An electron in a layer with a Coulomb-like wall potential and an electric field: local-energy bounds

In effective atomic units, H = −½ d²/dz² − 0.5/z + 0.25z − 0.5/(3 − z) acts in the 1D continuum region 0 < z < 3, with ψ = 0 on both walls. The electric force is 0.25, towards the left wall. Bound E, the lowest level, from both sides.

Bounds are rounded outwards (lower ones down, upper ones up). Gaps come from the printed numbers.

Put z = 3x and write ψ = f(x). On 0 < x < 1,
  Hf = [−(2x − 2x²)f″ − (6 − 27x² + 27x³)f]/(36x − 36x²).
The boundary conditions are f(0) = 0 and f(1) = 0. If f > 0 inside, E lies between the extremes of the local energy e = Hf/f (Barta). For e to stay finite, f needs f″(0) = −3f′(0) and f″(1) = 3f′(1).

Degree 4 allows:
  f = x(1 − x)(2 − x + x²) = 2x − 3x² + 2x³ − x⁴,
  f′ = 2 − 6x + 6x² − 4x³,
  f″ = −6 + 12x − 12x²,
  (36x − 36x²)·Hf = −18x² + 90x³ − 153x⁴ + 135x⁵ − 81x⁶ + 27x⁷,
  e = (−2 + 6x − 3x² + 3x³)/(8 − 4x + 4x²).
Expand both polynomials in x^j(1 − x)^(3 − j):
j | numerator | denominator | ratio
0 | −2 | 8 | −0.250
1 | 0 | 20 | 0.000
2 | 3 | 20 | 0.150
3 | 4 | 8 | 0.500
The denominators are positive, so f has no other zero and e is a weighted mean of the ratios. Rows 0 and 3 prove −0.250 ≤ E ≤ 0.500.

Degree 8 does better:
  f = x(1 − x)(86 − 43x − 42x² + 81x³ − 24x⁴ − 9x⁵ + 9x⁶) = 86x − 129x² + x³ + 123x⁴ − 105x⁵ + 15x⁶ + 18x⁷ − 9x⁸,
  f′ = 86 − 258x + 3x² + 492x³ − 525x⁴ + 90x⁵ + 126x⁶ − 72x⁷,
  f″ = −258 + 6x + 1476x² − 2100x³ + 450x⁴ + 756x⁵ − 504x⁶,
  (36x − 36x²)·Hf = 246x² − 624x³ + 609x⁴ − 960x⁵ + 2592x⁶ − 3744x⁷ + 2286x⁸ + 81x⁹ − 729x¹⁰ + 243x¹¹,
  e = (82 − 44x + 33x² − 210x³ + 411x⁴ − 216x⁵ − 81x⁶ + 81x⁷)/(1032 − 516x − 504x² + 972x³ − 288x⁴ − 108x⁵ + 108x⁶).
Expand both polynomials in x^j(1 − x)^(7 − j):
j | numerator | denominator | ratio
0 | 82 | 1032 | 0.07946
1 | 530 | 6708 | 0.07901
2 | 1491 | 18072 | 0.08250
3 | 2165 | 26832 | 0.08069
4 | 1891 | 24360 | 0.07763
5 | 1149 | 13752 | 0.08355
6 | 355 | 4524 | 0.07847
7 | 56 | 696 | 0.08046
Rows 4 and 5, rounded outwards, prove 0.07762 ≤ E ≤ 0.08356. Subdivision sharpens that to 0.07942 ≤ E ≤ 0.08054, with e least near x = 0.02.

The next level is Δ ≈ 1.43 higher. Polynomials fitted to flatten e about a numerical solution's energy, checked exactly, give:
degree | lower | upper | gap/Δ | seconds
6 | 0.053 | 0.107 | 0.038 | 0.01
8 | 0.08023 | 0.08049 | 1.8e-4 | 0.01
10 | 0.080352 | 0.080377 | 1.7e-5 | 0.02
12 | 0.08036419 | 0.08036490 | 5.0e-7 | 0.02

At E ≈ 0.080365 the eigenfunction's series begins x − 1.5x² + 0.00891x³ + 1.43x⁴ − 1.15x⁵, and f/86 begins x − 1.5x² + 0.0116x³ + 1.43x⁴ − 1.22x⁵. The printed f of degree 8 has ⟨z⟩ ≈ 1.383, against 1.383 for the eigenfunction (both uncertified). Its bounds are 7.8e-4 Δ apart, while its mean energy is only 4.5e-9 Δ above E (from unrounded values).

The lowest level of H + gz is concave in g, with slope ⟨z⟩. Local-energy bounds put it above 0.094167 at g = 0.01, above 0.066516 at g = −0.01 and below 0.080365 at g = 0. The two chords give 1.3802 ≤ ⟨z⟩ ≤ 1.3849.